Euler–Rayleigh sums for a confined well in two dimensions

(a) A particle in two dimensions is kept in r < 1, with ∂ψ/∂n = −ψ at r = 1. It has H = p² − λv, with ħ = 1 and v = r. Enclose the coupling λ₁ above which it has a negative level. Also bound the next such coupling λ₂ with the same symmetry.
(b) As in (a), with v = r².
(c) As in (a), with v = r³.

Bounds are rounded outwards (lower ones down, upper ones up). Gaps and percentages come from the rounded numbers as printed.

(a) The lowest state f is radial. Here ∇²f = f″ + f′/r, with weight r. The wall sets f′(1) = −f(1). The regular solution of −∇²f = λvf is Σ(−λ)ᵏfₖ, with f₀ = 1, and each rⁿ in vfₖ puts rⁿ⁺²/((n + 2)²) into fₖ₊₁. With cₖ = fₖ(1) + fₖ′(1), Σ(−λ)ᵏcₖ is entire of order ½ and equals Π(1 − λ/λⱼ). Newton's identities give sₖ = Σλⱼ⁻ᵏ, and sₖ^(−1/k) < λ₁ < sₖ₋₁/sₖ.

Order 1:
  f₁ = r³/9
  c₁ = 4/9
  s₁ = c₁ = 4/9
so λ₁ ≥ 2.25.

Order 2:
  f₂ = r⁶/324
  c₂ = 7/324
  s₂ = c₁s₁ − 2c₂ = 16/81 − 7/162 = 25/162
so λ₁ ≥ 2.5455 and λ₁ ≤ 2.88.

Order 3:
  f₃ = r⁹/26244
  c₃ = 5/13122
  s₃ = c₁s₂ − c₂s₁ + 3c₃ = 50/729 − 7/729 + 5/4374 = 263/4374
so λ₁ ≥ 2.55255 and λ₁ ≤ 2.56654.

Order 4:
  f₄ = r¹²/3779136
  c₄ = 13/3779136
  s₄ = c₁s₃ − c₂s₂ + c₃s₁ − 4c₄ = 526/19683 − 175/52488 + 10/59049 − 13/944784 = 7415/314928
so λ₁ ≥ 2.552848 and λ₁ ≤ 2.553743.

Order 5:
  f₅ = r¹⁵/850305600
  c₅ = 1/53144100
  s₅ = c₁s₄ − c₂s₃ + c₃s₂ − c₄s₁ + 5c₅ = 7415/708588 − 1841/1417176 + 125/2125764 − 13/8503056 + 1/10628820 = 130703/14171760
so λ₁ ≥ 2.5528638 and λ₁ ≤ 2.55292534.

So 2.55286380 ≤ λ₁ ≤ 2.55292534, a gap of 0.0024% of λ₁ itself. Numerically (uncertified) λ₁ ≈ 2.552864727. On the same scale the lower bounds 2.25000000, 2.54550000, 2.55255000, 2.55284800 and 2.55286380 miss it by 12%, 0.29%, 0.012%, 0.00066% and under 0.0001%, and the upper bounds 2.88000000, 2.56654000, 2.55374300 and 2.55292534 by 13%, 0.54%, 0.034% and 0.0024%.

Removing the first term from s₂, which works best, gives λ₂ ≥ (25/162 − 1/2.55292534²)^(−1/2) ≥ 33.5, against about 36.0 (uncertified).

(b) Order 1:
  f₁ = r⁴/16
  c₁ = 5/16
  s₁ = c₁ = 5/16
so λ₁ ≥ 3.2.

Order 2:
  f₂ = r⁸/1024
  c₂ = 9/1024
  s₂ = c₁s₁ − 2c₂ = 25/256 − 9/512 = 41/512
so λ₁ ≥ 3.5338 and λ₁ ≤ 3.9025.

Order 3:
  f₃ = r¹²/147456
  c₃ = 13/147456
  s₃ = c₁s₂ − c₂s₁ + 3c₃ = 205/8192 − 45/16384 + 13/49152 = 277/12288
so λ₁ ≥ 3.53997 and λ₁ ≤ 3.55235.

Order 4:
  f₄ = r¹⁶/37748736
  c₄ = 17/37748736
  s₄ = c₁s₃ − c₂s₂ + c₃s₁ − 4c₄ = 1385/196608 − 369/524288 + 65/2359296 − 17/9437184 = 20027/3145728
so λ₁ ≥ 3.5401879 and λ₁ ≤ 3.5408199.

So 3.5401879 ≤ λ₁ ≤ 3.5408199, a gap of 0.018% of λ₁ itself. Numerically (uncertified) λ₁ ≈ 3.54019702. On the same scale the lower bounds 3.2000000, 3.5338000, 3.5399700 and 3.5401879 miss it by 9.6%, 0.18%, 0.0064% and 0.00026%, and the upper bounds 3.9025000, 3.5523500 and 3.5408199 by 10%, 0.34% and 0.018%.

Removing the first term from s₂, which works best, gives λ₂ ≥ (41/512 − 1/3.5408199²)^(−1/2) ≥ 56.1, against about 62.7 (uncertified).

(c) Order 1:
  f₁ = r⁵/25
  c₁ = 6/25
  s₁ = c₁ = 6/25
so λ₁ ≥ 4.166.

Order 2:
  f₂ = r¹⁰/2500
  c₂ = 11/2500
  s₂ = c₁s₁ − 2c₂ = 36/625 − 11/1250 = 61/1250
so λ₁ ≥ 4.5267 and λ₁ ≤ 4.9181.

Order 3:
  f₃ = r¹⁵/562500
  c₃ = 4/140625
  s₃ = c₁s₂ − c₂s₁ + 3c₃ = 183/15625 − 33/31250 + 4/46875 = 1007/93750
so λ₁ ≥ 4.53225 and λ₁ ≤ 4.5432.

Order 4:
  f₄ = r²⁰/225000000
  c₄ = 7/75000000
  s₄ = c₁s₃ − c₂s₂ + c₃s₁ − 4c₄ = 1007/390625 − 671/3125000 + 8/1171875 − 7/18750000 = 44431/18750000
so λ₁ ≥ 4.5324058 and λ₁ ≤ 4.5328712.

So 4.5324058 ≤ λ₁ ≤ 4.5328712, a gap of 0.010% of λ₁ itself. Numerically (uncertified) λ₁ ≈ 4.53241141. On the same scale the lower bounds 4.1660000, 4.5267000, 4.5322500 and 4.5324058 miss it by 8.1%, 0.13%, 0.0036% and 0.00012%, and the upper bounds 4.9181000, 4.5432000 and 4.5328712 by 8.5%, 0.24% and 0.010%.

Removing the first term from s₂, which works best, gives λ₂ ≥ (61/1250 − 1/4.5328712²)^(−1/2) ≥ 87.4, against about 96.7 (uncertified).